Weighted Anderson clusters for the spin-(½, 1) Heisenberg sawtooth chain

Each cell n ∈ ℤ has spins aₙ and bₙ of lengths ½ and 1 (ħ = 1), and

H = Σₙ [aₙ·bₙ + bₙ·aₙ₊₁ + aₙ·aₙ₊₁].

Bound the ground-state energy per cell, e, by sharing each coupling among its copies in a finite cluster, equally and then optimally.

Gaps come from the printed, rounded bounds.

If the translates of K add up to H, then e is at least K's lowest level. All bounds are verified and rounded outwards. On the consecutive sites a₁, b₁, a₂, equal shares give

K = a₁·b₁ + b₁·a₂ + a₁·a₂.

The sectors of K begin at −1.75 for total spin 0 (1 multiplet), −0.75 for 1 (2) and 1.25 for 2 (1). So e ≥ −1.75.

On the consecutive sites a₁, b₁, a₂, b₂ (written a₁…b₂), equal shares give

K = (1/2) (a₁·b₁ + a₂·b₂) + b₁·a₂ + a₁·a₂.

For total spin 1, with a₁ + b₁ and a₁ + b₁ + a₂ of lengths (½, 0), (½, 1), (3/2, 1) or (3/2, 2), the matrix is [[−5/4, √2/4, 0, 0], [√2/4, −1/2, 0, 0], [0, 0, −7/8, √5/8], [0, 0, √5/8, 5/8]]. The sectors of K begin at −0.75 for total spin 0 (2 multiplets), −(7 + √17)/8 ≈ −1.3904 for 1 (4), −1.193 for 2 (3) and 1.25 for 3 (1). So e ≥ −1.391.

The lowest multiplet has ⟨a₁·b₁⟩ = −1.00 and ⟨a₂·b₂⟩ = −0.55. To first order, moving part of a positive coupling to a copy with a higher mean raises the level. Optimizing and rounding gives

K = 0.36 a₁·b₁ + 0.64 a₂·b₂ + b₁·a₂ + a₁·a₂.

For total spin 2, with a₁ + b₁ and a₁ + b₁ + a₂ of lengths (½, 1), (3/2, 1) or (3/2, 2), the matrix is [[21/100, 0, 0], [0, −123/100, 12/25], [0, 12/25, 77/100]]. The sectors of K begin at −0.75 for total spin 0, −1.336 for 1, −1.3392 for 2 and 1.25 for 3. So e ≥ −1.340. This cluster's −1.337 in the table below uses the shares before rounding.

Matrix-product states of bond dimension χ give e ≤ −1.2853 (χ = 2), −1.2933 (χ = 4) and −1.29354 (χ = 8 to 48). For 10 of the 16 clusters tried, picked by their results, the table has the lower bound with equal shares, that level's total spin, and the bound with optimized shares. A gap is the distance to −1.29354 as a fraction of |e| ≈ 1.29354.

cluster | spins | states | equal shares | total spin | gap | optimized | gap | time
a₁b₁a₂ | 3 | 12 | −1.75 | 0 | 35% | −1.75 | 35% | 0.01 s
a₁…b₂ | 4 | 36 | −1.391 | 1 | 7.5% | −1.337 | 3.4% | 0.01 s
a₁…a₃ | 5 | 72 | −1.5 | ½ | 16% | −1.3016 | 0.62% | 0.02 s
a₁…b₃ | 6 | 216 | −1.391 | 3/2 | 7.5% | −1.2992 | 0.44% | 0.1 s
a₁…a₄ | 7 | 432 | −1.430 | 1 | 11% | −1.2958 | 0.17% | 0.1 s
a₁…b₄ | 8 | 1296 | −1.367 | 2 | 5.7% | −1.2957 | 0.17% | 0.4 s
a₁…a₅ | 9 | 2592 | −1.396 | 3/2 | 7.9% | −1.2948 | 0.097% | 0.4 s
b₁…b₅ | 9 | 3888 | −1.326 | 3 | 2.5% | −1.2957 | 0.17% | 3 s
a₁…b₅ | 10 | 7776 | −1.351 | 5/2 | 4.4% | −1.2948 | 0.097% | 9 s
a₁…a₆ | 11 | 15552 | −1.376 | 2 | 6.4% | −1.29442 | 0.068% | 4 s

So −1.29442 ≤ e ≤ −1.29354. The lower bound comes from the row a₁…a₆, by a separate certificate that is not printed. Optimized, a₁…a₃ already beats the −1.326 of nine spins with equal shares. The cluster b₁…b₅, which cuts a₁·b₁, a₁·a₂ on the left and b₅·a₆, a₅·a₆ on the right, leaves an optimized gap of 0.00216, which is 1.7 times the 0.00126 of a₁…a₅, which cuts b₀·a₁, a₀·a₁ on the left and a₅·b₅, a₅·a₆ on the right. On a₁…a₅ optimizing gains 0.1012. With the rest kept equal, reweighting aₙ·bₙ alone recovers 40% of the unrounded gain; bₙ·aₙ₊₁ alone, 40%; aₙ·aₙ₊₁ alone, 2% (separate gains need not add up).

On a₁…a₆, the rounded shares below, listed from left to right, prove e ≥ −1.3003. This cluster's −1.29442 in the table above uses the shares before rounding. At the optimum, some state of the lowest level gives all copies of a term one mean. The means are uncertified.

term | copies' means at equal shares | new shares | common mean at the optimum | trial state
aₙ·bₙ | −1.00, −0.69, −0.71, −0.71, −0.68 | 0.03, 0.21, 0.32, 0.29, 0.15 | −0.712 | −0.711
bₙ·aₙ₊₁ | −0.68, −0.71, −0.71, −0.69, −1.00 | 0.15, 0.3, 0.31, 0.21, 0.03 | −0.712 | −0.711
aₙ·aₙ₊₁ | 0.17, 0.12, 0.13, 0.12, 0.17 | 0.1, 0.25, 0.31, 0.24, 0.1 | 0.130 | 0.129

Periodic rings have the uncertified energies per cell −1.2937 for 4 cells (inside [−1.29442, −1.29354]), −1.293579 for 5 (inside) and −1.293547 for 6 (inside).

With coupling J on aₙ·aₙ₊₁, the cluster a₁…b₂ has these rounded best shares. The upper bounds use χ ≤ 16.

J | equal-share bound | shares of aₙ·bₙ | e ≥ | e ≤
0.25 | −1.564 | 0.1, 0.9 | −1.444 | −1.409
0.5 | −1.504 | 0.2, 0.8 | −1.400 | −1.367
1.5 | −1.432 | 0.6, 0.4 | −1.364 | −1.243
2 | −1.727 | 1, 0 | −1.5 | −1.241